A few dressed operators in place of all of T1 and T2: 8 electrons in 6 orbitals of trans-dichloroethylene with its Cl1–C2–C3–Cl4 dihedral at 160°

trans-dichloroethylene (C₂H₂Cl₂, SMILES Cl/C=C/Cl, with its heavy atoms numbered from the left), turned about its C2–C3 bond so that the dihedral Cl1–C2–C3–Cl4 is 160° (from 180°). Bond lengths in Å: C2–C3 1.32; C2–H5 1.08. We keep 8 electrons in 6 localized RHF/6-31G orbitals, and freeze the other 40. Filled in the mean field: 1 = σ(C2–H5), 2 = p(Cl1), 3 = p′(Cl1), 4 = π(C2–C3). Empty: 5 = π*(C2–C3), 6 = σ*(C2–H5).

H = Σ h_pq E_pq + ½ Σ (pq|rs)(E_pq E_rs − δ_qr E_ps), where E_pq = a_p†a_q + b_p†b_q, and a and b annihilate up and down electrons. Our bounds are for this finite model, defined by these rounded integrals, with h_pq = h_qp, (pq|rs) = (qp|rs) = (rs|pq) and all others zero. Repulsion integrals under 4 were replaced by their mean field. All energies are in millihartree.
h11 = −3167, h22 = −2865, h33 = −2861, h44 = −2587, h55 = −2313, h66 = −2210, h12 = 51, h13 = 18, h14 = 15, h15 = 4, h16 = −272, h24 = 63, h25 = −18, h26 = −3, h34 = −103, h35 = 26, h36 = −5, h45 = −370, h56 = −29
(11|11) = 702, (11|22) = 243, (11|33) = 241, (11|44) = 381, (11|55) = 398, (11|66) = 648, (22|22) = 524, (22|33) = 467, (22|44) = 231, (22|55) = 240, (22|66) = 239, (33|33) = 524, (33|44) = 232, (33|55) = 241, (33|66) = 236, (44|44) = 465, (44|55) = 465, (44|66) = 370, (55|55) = 486, (55|66) = 385, (66|66) = 651
(14|14) = 21, (15|15) = 28, (16|16) = 158, (23|23) = 29, (25|25) = 6, (35|35) = 10, (45|45) = 141, (46|46) = 13, (56|56) = 18
(11|12) = 9, (11|13) = 5, (11|15) = −4, (11|16) = 14, (11|24) = −10, (11|25) = −13, (11|26) = −19, (11|34) = 13, (11|35) = 18, (11|36) = −7, (11|45) = 119, (22|12) = −7, (22|16) = 29, (22|24) = −5, (22|25) = 28, (22|26) = 18, (22|34) = 6, (22|35) = −32, (22|36) = 6, (22|45) = 39, (33|12) = −6, (33|13) = −4, (33|16) = 30, (33|24) = −4, (33|25) = 22, (33|26) = 15, (33|34) = 6, (33|35) = −39, (33|36) = 8, (33|45) = 39, (44|16) = 77, (44|25) = −20, (44|26) = −7, (44|35) = 29, (55|16) = 86, (55|25) = −20, (55|26) = −7, (55|35) = 30, (66|12) = 9, (66|13) = 5, (66|16) = −15, (66|24) = −9, (66|25) = −12, (66|26) = −20, (66|34) = 12, (66|35) = 17, (66|36) = −8, (66|45) = 110
(12|16) = −8, (14|15) = 23, (14|46) = 14, (14|56) = 17, (15|46) = 16, (15|56) = 20, (16|25) = −4, (16|26) = 6, (16|34) = 4, (16|35) = 6, (16|45) = 39, (24|45) = −12, (25|35) = −6, (34|45) = 18, (35|45) = −6, (46|56) = 15

Can we bound the energy E of the lowest singlet to within 0.15 with a few well-chosen sums of cubic operators? The variational 2-RDM (two-electron reduced density matrix) lower bound, or bootstrap, is a semidefinite program. Its unknowns are the one- and two-body moments (expectation values), and it minimizes ⟨H⟩ under conditions that the true state meets. The moments that it finds, the minimizer, need not be those of any state. They can be taken real, and averaged over spin rotations. We start with the sum rules ⟨N⟩ = 8, ⟨E_pq N⟩ = 8⟨E_pq⟩ and ⟨S²⟩ = 0, and with ⟨O†O⟩ ≥ 0 for every O that removes two electrons (the P condition), adds two (Q) or moves one (G). The three-index conditions T1 and T2 are large, so we impose them only on a few chosen operators, such as eigenvectors of their matrices at the current minimizer. Each can give a separate inequality, or a row of a small matrix, which covers their combinations too. At each step we try further conditions, shortlist them by their results, and from that list keep the cheapest that meets the target, or else the cheapest that gains at least two thirds as much as the best.

For orbital 1, say, α1 = a1†a1, β1 = b1†b1, α1′ = 1 − α1, n1 = E11, m1 = 2 − n1, S1 is its spin, and d1 projects on double occupation. A configuration lists the number of electrons in each orbital. The upper bound comes from a trial state, here the lowest singlet eigenvector, at −13711.843. Its main configurations, with their weights rounded down, are 222200 94.8%, 222020 4.0%, 022202 0.71%, 122111 0.21%, 221120 0.09%, 022022 0.03%. Numbers are computed in floating point unless they are called proved. Proved bounds are rounded outwards. Unproved energies and gains can be off by 1 in their last digit, as we round them so that they add up. Working uses the printed numbers, an expectation value given without working uses the unrounded moments, and a 0 may be a small number rounded.

Step 1. P, Q and G give −13713.586, which leaves a gap of 1.743. We show a few of the moments, rounded, in units of 10⁻⁴. We mostly pick ones that differ a lot from the trial state's, or that a test below depends on.
moment | meaning | trial state | minimizer
m1m4 | holes in σ(C2–H5) times holes in π(C2–C3) | 37 | 105
m1n5 | holes in σ(C2–H5) times electrons in π*(C2–C3) | 47 | 111
m1n6 | holes in σ(C2–H5) times electrons in σ*(C2–H5) | 325 | 376
m4n6 | holes in π(C2–C3) times electrons in σ*(C2–H5) | 39 | 105
n5n6 | electrons in π*(C2–C3) times electrons in σ*(C2–H5) | 38 | 110
E54² | a pair from π(C2–C3) to π*(C2–C3) | −3947 | −4007
E61² | a pair from σ(C2–H5) to σ*(C2–H5) | −1726 | −1845
Against the trial state, the minimizer changes the terms of H that move no electrons by +2.07. Among the others, it saves most on moving a pair from σ(C2–H5) to σ*(C2–H5) (−1.89), then a pair from π(C2–C3) to π*(C2–C3) (−0.85), then two electrons from σ(C2–H5) and π(C2–C3) to π*(C2–C3) and σ*(C2–H5) (−0.78).
With K = n5 + n6 electrons excited, ⟨K(K − 1)⟩/⟨K⟩ would be 1 for double excitations alone. It is 1.03 in the trial state and 1.19 in the minimizer, whose excitations come in larger bunches.

Erdahl's T1 condition is ⟨O†O + OO†⟩ ≥ 0 for any sum O of products of three annihilators. The three-body terms cancel. T2 is like T1, but for products of a creator followed by two annihilators.
We count one eigenvector for each spin multiplet, and mark the quartets with a star. T1's lowest eigenvalues are −25, −25, −25, −24, −11, −10, −10. T2's lowest eigenvalues are −46, −45, −44, −42, −36, −35, −34. The lowest eigenvector of T2 begins 0.42 a4†b4a1 − 0.35 a5†a6b5 − 0.34 a5†a6b4 − 0.31 b5†b6b4 + 0.25 a4†b5a1. These terms carry 57% of its weight, and on their own give ⟨O†O + OO†⟩ = 75, so the small terms are what makes it negative.

To find the numbered tests, we scan thousands of simple three-index inequalities at the minimizer, and pick a few that it breaks, favouring short ones with a large estimated gain.

(1) This tests the amplitude for moving two electrons from σ(C2–H5) and π*(C2–C3) to π(C2–C3) and σ*(C2–H5) with the T2 operators u = a4†a1a6, v = b5†a6b6 and w = b1†b4a6, writing (u,v) for ⟨u†v + vu†⟩.
(u,u) = ⟨α1α4′α6 + α1′α4α6′⟩ = ⟨α1′ − α1′α4′ − α1′α6 + α4′α6⟩ = 96 − 25 − 95 + 25 = 1
(v,v) = ⟨β5′α6β6 + β5α6′β6′⟩ = ⟨β5 − β5α6 − β5β6 + α6β6⟩ = 443 − 29 − 26 + 93 = 481
(w,w) = ⟨β1′β4α6 + β1β4′α6′⟩ = ⟨β4′ − β1′β4′ + β1′α6 − β4′α6⟩ = 435 − 25 + 93 − 27 = 476
(u,v) = ⟨−a4†b6†b5a1⟩ = 76
(u,w) = ⟨a4†b4†b1a1⟩ = 39
(v,w) = ⟨−b1†b6†b5b4⟩ = 1
For O = 14u − 2v − w, (O,O) = 196(1) + 4(481) + 476 − 56(76) − 28(39) + 4(1) = −2748, which is impossible. The trial state gives 485. Mixing in 2748/3233 ≈ 85% of the trial state would repair it, so alone it can close at most that much of the gap.

T2′ extends T2 by letting each of its two squares add its own single annihilators, on any of the same orbitals, to O. Three sets in braces give the orbitals for each of O's three factors. Eigenvectors halfway to the trial state are taken at the mean of its moments and the minimizer's. Hastings's perturbative operators are [T, a_p] for empty p and [T†, a_p] for filled p, where T = ½ Σ (pi|qj) E_pi E_qj/(ε_i + ε_j − ε_p − ε_q), over filled i, j and empty p, q, has the double excitations of first-order perturbation theory, and ε is the diagonal of the Fock matrix.
A condition's cost is its number of Lagrange multipliers: one for an equation or inequality, and r(r + 1)/2 for each spin block with r rows, which makes 2034 for P, Q and G. Its gain is the rise in the bound when we add it and solve again.
To search for good orbitals for a type of condition, we estimate the gains of many choices, solve with up to three of the most promising, and list the best. Other candidates may just take the orbitals of a numbered test. In all we solve with 14 conditions, and list 12.
condition | cost | gain
lowest T1 eigenvector | 1 | 0.789
lowest T2 eigenvector | 1 | 1.010
(1) alone | 1 | 0.918
5 lowest T1 eigenvectors as separate inequalities | 5 | 1.057
5 lowest T2 eigenvectors as separate inequalities | 5 | 1.098
5 lowest T1 eigenvectors as one matrix | 15 | 1.156
5 lowest T1 eigenvectors halfway to the trial state as one matrix | 15 | 1.247
5 lowest T2 eigenvectors as one matrix | 15 | 1.141
5 lowest T2 eigenvectors halfway to the trial state as one matrix | 15 | 1.256
T2 on {1,4}†{1}{5,6} | 46 | 0.512
T2′ on the commutators [H, a_p] | 171 | 0.000
T2′ on the perturbative operators | 171 | 0.369
We keep the lowest T2 eigenvector, and the gap falls to 0.733.

Step 2. The unit is now 10⁻⁵.
moment | meaning | trial state | minimizer
m1m4 | holes in σ(C2–H5) times holes in π(C2–C3) | 370 | 511
m1n6 | holes in σ(C2–H5) times electrons in σ*(C2–H5) | 3254 | 3447
n5n6 | electrons in π*(C2–C3) times electrons in σ*(C2–H5) | 385 | 556
S1·S4 | spin correlation of σ(C2–H5) and π(C2–C3) | −162 | −118
E61² | a pair from σ(C2–H5) to σ*(C2–H5) | −17259 | −17661

T1's lowest eigenvalues are −105, −102, −97, −90, −41, −36, −21. T2's lowest eigenvalues are −195, −180, −168, −161, −134, −123, −118. The lowest eigenvector of T2 begins 0.30 a5†a6b1 − 0.27 a1†b5a4 − 0.25 a6†b5a5 − 0.24 b4†b6b1 − 0.20 a4†b6a1. These terms carry 32% of its weight, and on their own give ⟨O†O + OO†⟩ = 246.

(2) This tests the amplitude for moving a pair from σ(C2–H5) to π(C2–C3) with the T2 operators u = b4†a1b6, v = b4†b1a6 and w = b1†a4b6.
(u,u) = ⟨α1β4′β6 + α1′β4β6′⟩ = ⟨α1′ − α1′β4′ − α1′β6 + β4′β6⟩ = 921 − 167 − 847 + 104 = 11
(v,v) = ⟨β1β4′α6 + β1′β4α6′⟩ = ⟨β1′ − β1′β4′ − β1′α6 + β4′α6⟩ = 921 − 88 − 847 + 124 = 110
(w,w) = ⟨β1′α4β6 + β1α4′β6′⟩ = ⟨α4′ − β1′α4′ + β1′β6 − α4′β6⟩ = 4285 − 167 + 877 − 124 = 4871
(u,v) = ⟨−a1†b6†b1a6⟩ = −30
(u,w) = ⟨−a4†b4†b1a1⟩ = −548
(v,w) = 0
For O = 13u + 3v + w, (O,O) = 169(11) + 9(110) + 4871 + 78(−30) + 26(−548) + 6(0) = −8868, which is impossible. The trial state gives 1792. So alone it can close at most 8868/10660 ≈ 83% of the gap.

We solve with 12 conditions, and list 10.
condition | cost | gain
lowest T1 eigenvector | 1 | 0.121
(2) alone | 1 | 0.183
5 lowest T1 eigenvectors as separate inequalities | 5 | 0.210
5 lowest T2 eigenvectors as separate inequalities | 5 | 0.160
10 lowest T1 eigenvectors as separate inequalities | 10 | 0.249
10 lowest T2 eigenvectors as separate inequalities | 10 | 0.233
5 lowest T1 eigenvectors as one matrix | 15 | 0.250
5 lowest T2 eigenvectors as one matrix | 15 | 0.192
5 lowest T2 eigenvectors in one matrix with those kept | 21 | 0.206
T2 on {1,4}†{6}{1,4} | 46 | 0.213
We keep (2) alone, and the gap falls to 0.550.

Step 3.
moment | meaning | trial state | minimizer
n5 | electrons in π*(C2–C3) | 8688 | 8891
m1n6 | holes in σ(C2–H5) times electrons in σ*(C2–H5) | 3254 | 3392
m4n5 | holes in π(C2–C3) times electrons in π*(C2–C3) | 16771 | 17227
S1·S4 | spin correlation of σ(C2–H5) and π(C2–C3) | −162 | −108
E61² | a pair from σ(C2–H5) to σ*(C2–H5) | −17259 | −17658

T1's lowest eigenvalues are −75, −67, −62, −54, −40, −32, −25. T2's lowest eigenvalues are −128, −122, −116, −107, −103, −98, −86. The lowest eigenvector of T2 begins 0.38 b4†b6b1 + 0.30 a4†b6a1 + 0.28 a1†a4b1 + 0.26 a5†b6a1 + 0.21 a6†b6a4. These terms carry 42% of its weight, and on their own give ⟨O†O + OO†⟩ = 46.

(3) This tests the amplitude for moving two electrons from π(C2–C3) and π*(C2–C3) to σ(C2–H5) and σ*(C2–H5) with the T1 operators u = a1a6b6, v = b4a5a6 and w = a4b5a6.
(u,u) = ⟨α1α6β6 + α1′α6′β6′⟩ = ⟨α1′ − α1′α6 − α1′β6 + α6β6⟩ = 909 − 865 − 831 + 797 = 10
(v,v) = ⟨β4α5α6 + β4′α5′α6′⟩ = ⟨β4′ − β4′α5 − β4′α6 + α5α6⟩ = 4347 − 4297 − 123 + 70 = −3, which is already impossible
(w,w) = ⟨α4β5α6 + α4′β5′α6′⟩ = ⟨α4′ − α4′β5 − α4′α6 + β5α6⟩ = 4347 − 4297 − 96 + 170 = 124
(u,v) = ⟨a1†b6†b4a5⟩ = −24
(u,w) = ⟨−a1†b6†b5a4⟩ = 55
(v,w) = ⟨−a4†b5†b4a5⟩ = −19
For O = 3u + 3v − w, (O,O) = 9(10) + 9(−3) + 124 + 18(−24) − 6(55) − 6(−19) = −461, which is impossible. The trial state gives 121. So alone it can close at most 461/582 ≈ 79% of the gap.

We solve with 13 conditions, and list 11.
condition | cost | gain
lowest T1 eigenvector | 1 | 0.055
(3) alone | 1 | 0.017
5 lowest T1 eigenvectors as separate inequalities | 5 | 0.093
5 lowest T2 eigenvectors as separate inequalities | 5 | 0.077
10 lowest T1 eigenvectors as separate inequalities | 10 | 0.130
5 lowest T1 eigenvectors as one matrix | 15 | 0.100
5 lowest T2 eigenvectors as one matrix | 15 | 0.096
5 lowest T2 eigenvectors halfway to the trial state as one matrix | 15 | 0.109
5 lowest T2 eigenvectors in one matrix with those kept | 21 | 0.101
T2 on {1,4}†{5}{1,4} | 46 | 0.020
T2′ on the perturbative operators | 171 | 0.002
We keep the 5 lowest T1 eigenvectors as separate inequalities, and the gap falls to 0.457.

Step 4. The unit is now 10⁻⁴.
moment | meaning | trial state | minimizer
d5 | π*(C2–C3) doubly occupied | 423 | 428
m4 | holes in π(C2–C3) | 851 | 861
n5 | electrons in π*(C2–C3) | 869 | 880
m1n6 | holes in σ(C2–H5) times electrons in σ*(C2–H5) | 325 | 339
E61² | a pair from σ(C2–H5) to σ*(C2–H5) | −1726 | −1754
Against the trial state, the minimizer changes the terms of H that move no electrons by +0.85. Among the others, it saves most on moving a pair from σ(C2–H5) to σ*(C2–H5) (−0.45), then a pair from π(C2–C3) to π*(C2–C3) (−0.28), then two electrons from σ(C2–H5) and π(C2–C3) to π*(C2–C3) and σ*(C2–H5) (−0.15).

T1's lowest eigenvalues are −4.5, −3.8, −3.2, −3.0, −2.3, −2.1, −1.7. T2's lowest eigenvalues are −7.2, −6.4, −6.0, −5.8, −5.3, −4.9, −4.8. The lowest eigenvector of T2 begins 0.32 a6†b6a5 + 0.32 a6†a5b4 − 0.30 a5†b5a5 − 0.27 a6†a6b5 − 0.23 b4†b5b4. These terms carry 42% of its weight, and on their own give ⟨O†O + OO†⟩ = 552.

(4) This tests the amplitude for moving two electrons from π(C2–C3) and π*(C2–C3) to σ(C2–H5) and σ*(C2–H5) with the T2 operators u = b5†a1a6, v = b4†a1a6 and w = b5†a4a5.
(u,u) = ⟨α1β5′α6 + α1′β5α6′⟩ = ⟨α6 + α1′β5 − α1′α6 − β5α6⟩ = 91 + 12 − 86 − 16 = 1
(v,v) = ⟨α1β4′α6 + α1′β4α6′⟩ = ⟨α1′ − α1′β4′ − α1′α6 + β4′α6⟩ = 92 − 14 − 86 + 10 = 2
(w,w) = ⟨α4α5β5′ + α4′α5′β5⟩ = ⟨α5 − α4′α5 + α4′β5 − α5β5⟩ = 440 − 426 + 424 − 428 = 10
(u,v) = ⟨b5†b4α1′ − b5†b4α6⟩ = 1 − 0 = 1
(u,w) = ⟨a1†a6†a5a4⟩ = −5
(v,w) = 0
For O = 2u − v + w, (O,O) = 4(1) + 2 + 10 − 4(1) + 4(−5) − 2(0) = −8, which is impossible. The trial state gives 6.4. So alone it can close at most 8/14.4 ≈ 56% of the gap.

We solve with 12 conditions, and list 10.
condition | cost | gain
(4) alone | 1 | 0.025
5 lowest T1 eigenvectors as separate inequalities | 5 | 0.115
5 lowest T2 eigenvectors as separate inequalities | 5 | 0.093
5 lowest T1 eigenvectors as one matrix | 15 | 0.159
5 lowest T2 eigenvectors as one matrix | 15 | 0.122
5 lowest T2 eigenvectors in one matrix with those kept | 21 | 0.134
10 lowest T2 eigenvectors as one matrix | 46 | 0.208
10 lowest T1 eigenvectors as one matrix | 55 | 0.194
5 lowest T1 eigenvectors in one matrix with those kept | 55 | 0.210
T2 on {1,4,5}†{6}{1,5} | 99 | 0.044
We keep the 5 lowest T1 eigenvectors as one matrix, and the gap falls to 0.298.

Step 5. The unit is now 10⁻⁵.
moment | meaning | trial state | minimizer
m1n6 | holes in σ(C2–H5) times electrons in σ*(C2–H5) | 3254 | 3316
S1·S5 | spin correlation of σ(C2–H5) and π*(C2–C3) | 24 | 49
S4·S6 | spin correlation of π(C2–C3) and σ*(C2–H5) | 26 | 12
E14E65 | electrons from π(C2–C3) to σ(C2–H5) and from π*(C2–C3) to σ*(C2–H5) | −194 | −226
E61E54 | electrons from σ(C2–H5) to σ*(C2–H5) and from π(C2–C3) to π*(C2–C3) | −5825 | −6074

T1's lowest eigenvalues are −43, −34, −31, −27, −21, −17, −13. T2's lowest eigenvalues are −77, −62, −55, −54, −50, −46, −45. The lowest eigenvector of T2 begins 0.55 a1†a5b1 + 0.35 a1†a4b1 − 0.32 a1†b5a1 + 0.30 a5†b5a5 + 0.23 a5†b5a1. These terms carry 67% of its weight, and on their own give ⟨O†O + OO†⟩ = 9727.

(5) This tests the amplitude for moving two electrons from π(C2–C3) and π*(C2–C3) to σ(C2–H5) and σ*(C2–H5) with the T1 operators u = a1a6b6, v = a4a5b6 and w = a4b5a6.
(u,u) = ⟨α1α6β6 + α1′α6′β6′⟩ = ⟨α1′ − α1′α6 − α1′β6 + α6β6⟩ = 889 − 843 − 815 + 777 = 8
(v,v) = ⟨α4α5β6 + α4′α5′β6′⟩ = ⟨α4′ − α4′α5 − α4′β6 + α5β6⟩ = 4269 − 4206 − 105 + 163 = 121
(w,w) = ⟨α4β5α6 + α4′β5′α6′⟩ = ⟨α4′ − α4′β5 − α4′α6 + β5α6⟩ = 4269 − 4187 − 97 + 163 = 148
(u,v) = ⟨a1†a6†a5a4⟩ = −51
(u,w) = ⟨−a1†b6†b5a4⟩ = 61
(v,w) = ⟨−a5†b6†b5a6⟩ = −112
For O = 4u + v − w, (O,O) = 16(8) + 121 + 148 + 8(−51) − 8(61) − 2(−112) = −275, which is impossible. The trial state gives 146. So alone it can close at most 275/421 ≈ 65% of the gap.

We solve with 12 conditions, and list 10.
condition | cost | gain
lowest T2 eigenvector | 1 | 0.037
(5) alone | 1 | 0.016
5 lowest T1 eigenvectors as separate inequalities | 5 | 0.042
5 lowest T2 eigenvectors as separate inequalities | 5 | 0.066
5 lowest T1 eigenvectors as one matrix | 15 | 0.049
5 lowest T2 eigenvectors as one matrix | 15 | 0.070
5 lowest T2 eigenvectors in one matrix with those kept | 21 | 0.072
T2 on {5}†{6}{1,2,5} | 27 | 0.006
10 lowest T1 eigenvectors as one matrix | 55 | 0.090
5 lowest T1 eigenvectors in one matrix with those kept | 120 | 0.147
We keep the 5 lowest T1 eigenvectors in one matrix with those kept, and the gap falls to 0.151.

Step 6.
moment | meaning | trial state | minimizer
m1m3 | holes in σ(C2–H5) times holes in p′(Cl1) | 8 | 26
m1n6 | holes in σ(C2–H5) times electrons in σ*(C2–H5) | 3254 | 3282
S4·S6 | spin correlation of π(C2–C3) and σ*(C2–H5) | 26 | 35
E41² | a pair from σ(C2–H5) to π(C2–C3) | 673 | 733
E61E54 | electrons from σ(C2–H5) to σ*(C2–H5) and from π(C2–C3) to π*(C2–C3) | −5825 | −6151

T1's lowest eigenvalues are −14, −11, −9.7, −8.1, −6.4, −3.9, −3.2. T2's lowest eigenvalues are −32, −28, −28, −25, −21, −20, −19. The lowest eigenvector of T2 begins 0.29 b6†b6b1 + 0.29 a6†a6b1 + 0.28 a1†a6b1 + 0.26 a1†b1a1 − 0.26 a4†b4a4. These terms carry 38% of its weight, and on their own give ⟨O†O + OO†⟩ = 13499.

(6) This tests the amplitude for moving a pair from σ(C2–H5) to π(C2–C3) with the T1 operators u = a1b1a6, v = a4b4a5 and w = a4b4a6.
(u,u) = ⟨α1β1α6 + α1′β1′α6′⟩ = ⟨α6 + α1′β1′ − α1′α6 − β1′α6⟩ = 888 + 779 − 835 − 806 = 26
(v,v) = ⟨α4β4α5 + α4′β4′α5′⟩ = ⟨α5 + α4′β4′ − α4′α5 − β4′α5⟩ = 4340 + 4078 − 4194 − 4173 = 51
(w,w) = ⟨α4β4α6 + α4′β4′α6′⟩ = ⟨α6 + α4′β4′ − α4′α6 − β4′α6⟩ = 888 + 4078 − 84 − 108 = 4774
(u,v) = 0
(u,w) = ⟨a4†b4†b1a1⟩ = 366
(v,w) = ⟨a6†a5 − a6†a5α4′ − a6†a5β4′⟩ = 167 − 126 − 127 = −86
For O = 13u − 2v − w, (O,O) = 169(26) + 4(51) + 4774 − 52(0) − 26(366) + 4(−86) = −488, which is impossible. The trial state gives 628. So alone it can close at most 488/1116 ≈ 44% of the gap.

We solve with 11 conditions, and list 10.
condition | cost | gain
lowest T1 eigenvector | 1 | 0.014
(6) alone | 1 | 0.002
5 lowest T1 eigenvectors as separate inequalities | 5 | 0.021
5 lowest T2 eigenvectors as separate inequalities | 5 | 0.037
5 lowest T1 eigenvectors as one matrix | 15 | 0.032
5 lowest T2 eigenvectors as one matrix | 15 | 0.040
5 lowest T2 eigenvectors halfway to the trial state as one matrix | 15 | 0.045
5 lowest T2 eigenvectors in one matrix with those kept | 21 | 0.040
T1 on {6}{1,4}{1,2,4,6} | 61 | 0.003
5 lowest T1 eigenvectors in one matrix with those kept | 210 | 0.046
We keep the lowest T1 eigenvector, and the gap falls to 0.137.

These six additions cost 143, and meet the target. Leaving out each addition in turn would lose 0.000, 0.000, 0.000, 0.000, 0.159 and 0.014. So step 4's addition, the costliest that the target can spare, could now be dropped, which would save 15 and leave a gap of 0.137. For comparison, P, Q and G would leave 0.065 with all of T1 at a cost of 2695, or 0.004 with all of T2′ at a cost of 30201.

For the conditions that we kept, the Lagrange multipliers write H as a constant plus terms with nonnegative expectation values (a sum-of-squares certificate, too long to print). Rounding them and the trial state, checking in exact arithmetic and rounding the result outwards proves −13711.980 ≤ E ≤ −13711.842.
Evaluating the certificate in the trial state shows where the remaining gap is, rounded so as to add up: 0.002 in P, 0.029 in Q, 0.051 in G, 0.051 in step 5's addition and 0.004 in step 6's addition. The other conditions have under 0.001 each.